Bosons at fillings 1, 2 and 10 of the n = 1 Landau level, with Yukawa repulsion

Spinless bosons on the infinite plane are confined to the n = 1 Landau level, with ν particles per flux quantum. Lengths are in magnetic lengths. The pair potential is v(r) = exp(−0.5r)/r, with transform v̂(k) = 2π/√(k² + 0.25). The level's form factor is F = 1 − (1/2)x, with x = k². We bound ε, the least interaction energy per particle less the uniform mean field, in this projected model.

Bounds are rounded outwards: lower ones and their terms down, and upper ones (the trial states' energies) up. Gaps and percentages come from the printed numbers.

The guiding centres Rⱼ have a structure factor s = ⟨|Σⱼ exp(ik·Rⱼ)|²⟩/N ≥ 0, averaged over angles and without the mean density's peak. Write x = k² and [f] = ∫s f exp(−x/2) dx. A particle has on average aₘ = 2ν − 2(−1)ᵐ + [Lₘ] ≥ 0 partners of relative angular momentum m, with Laguerre's Lₘ(x). The statistics make aₘ = 0 for odd m. With U = (1 − (1/2)x)² v̂/(4π), ε = ε₀ + [U]/2, where ε₀ = −½∫U exp(−x/2) dx = −0.3122, rounded down. Since s ≥ 0, any W ≤ U has [W] ≤ [U]. A certificate is a W whose moment the constraints bound from below. Interval arithmetic proves each inequality for all x > 0.

ν = 1.
W = −0.049L₁ + 0.068L₂ + 0.004L₃ = 0.023 − 0.099x + 0.08x²/2 − 0.004x³/6 ≤ U

x | 0.5 | 1 | 2 | 2.9 | 4 | 7 | 10 | 18.1
U | 0.3248 | 0.1118 | 0 | 0.0570 | 0.2425 | 1.161 | 2.499 | 7.564
W | −0.0166 | −0.0367 | −0.0203 | 0.0560 | 0.2243 | 1.061 | 2.366 | 7.382

So [W] = 0.226 − 0.046ν + 0.068a₂, and ε ≥ −0.3122 + 0.0900 = −0.2222.

ν = 2.
W = −0.0464L₁ + 0.0591L₂ + 0.0021L₃ = 0.0148 − 0.0781x + 0.0654x²/2 − 0.0021x³/6 ≤ U

x | 0.5 | 1 | 2.6 | 4 | 7 | 10 | 15 | 27.9
U | 0.3248 | 0.1118 | 0.0267 | 0.2425 | 1.161 | 2.499 | 5.410 | 15.80
W | −0.0161 | −0.0310 | 0.0266 | 0.2032 | 0.9504 | 2.154 | 5.020 | 15.69

So [W] = 0.2068 − 0.0296ν + 0.0591a₂, and ε ≥ −0.3122 + 0.0738 = −0.2384.

ν = 10.
W = −0.011L₁ + 0.018L₂ − 0.016L₃ + 0.002L₅ = −0.007 + 0.013x − 0.01x²/2 − 0.004x³/6 + 0.01x⁴/24 − 0.002x⁵/120 ≤ U

x | 0.5 | 1 | 2 | 4 | 7 | 10 | 16.7
U | 0.3248 | 0.1118 | 0 | 0.2425 | 1.161 | 2.499 | 6.561
W | −0.0018 | 0.0007 | −0.0002 | 0.0119 | 0.3306 | 1.456 | 6.470

So [W] = 0.086 + 0.014ν + 0.018a₂, and ε ≥ −0.3122 + 0.1130 = −0.1992.

From above, a condensate with one vortex in each cell of area 2π has ε = νΣU(G²) exp(−G²/2), over nonzero reciprocal vectors. The triangular lattice's first shells, of six each, have G² = 4π/√3 times 1, 3 and 4, where U = 1.260, 10.41 and 16.87. The table sums all shells, unrounded, and its rectangular lattice is the best of 93 shapes tried. Laughlin's 1/p state has aₘ = 0 for m < p, so its energy is at most the largest that the constraints then allow.

State | ν = 1 | ν = 2 | ν = 10
triangular vortex lattice | 0.203 | 0.405 | 2.022
square vortex lattice | 0.185 | 0.369 | 1.845
rectangular vortex lattice, sides 1 : √7 | 0.052 | 0.104 | 0.519
domains of Laughlin's 1/2 and a vortex lattice | 0.210 (lattice at ν = 5/4) | 0.307 (lattice at ν = 9/4) | –

Optimized lower bounds follow, first from the pair constraints up to a given m, and last with one group of them left out.

Constraints | ν = 1 | ν = 2 | ν = 10 | Time
s ≥ 0 alone | −0.313 | −0.313 | −0.313 | –
m ≤ 1 | −0.313 | −0.313 | −0.313 | 0.02 s
m ≤ 3 | −0.221 | −0.239 | −0.286 | 0.06 s
m ≤ 5 | −0.220 | −0.231 | −0.196 | 0.06 s
m ≤ 7 | −0.220 | −0.231 | −0.196 | 0.07 s
m ≤ 11 | −0.219 | −0.227 | −0.184 | 0.08 s
m ≤ 15 | −0.218 | −0.227 | −0.183 | 0.1 s
m ≤ 19 | −0.218 | −0.226 | −0.183 | 0.2 s
m ≤ 19 without the statistics' zeros | −0.313 | −0.313 | −0.313 | –
m ≤ 19 without aₘ ≥ 0 | −0.294 | −0.284 | −0.208 | –

With gaps relative to |ε₀|:
At ν = 1, −0.218 ≤ ε ≤ 0.052 (86%).
At ν = 2, −0.226 ≤ ε ≤ 0.104 (106%).
At ν = 10, −0.183 ≤ ε ≤ 0.519 (225%).

The first amplitudes at the relaxations' optima are uncertified, and 0 means under 0.0005.

m | 0 | 2 | 4 | 6
pseudopotential Vₘ | 0.314 | 0.206 | 0.0558 | 0.0276
ν = 1: aₘ with pair constraints | 2.29 | 0 | 9.99 | 4.76
in the best trial state | 3.26 | 2.02 | 5.52 | 7.21
ν = 2: aₘ with pair constraints | 6.32 | 0 | 15.43 | 12.48
in the best trial state | 6.51 | 4.03 | 11.03 | 14.42
ν = 10: aₘ with pair constraints | 40.10 | 0 | 53.48 | 69.97
in the best trial state | 32.56 | 20.17 | 55.16 | 72.12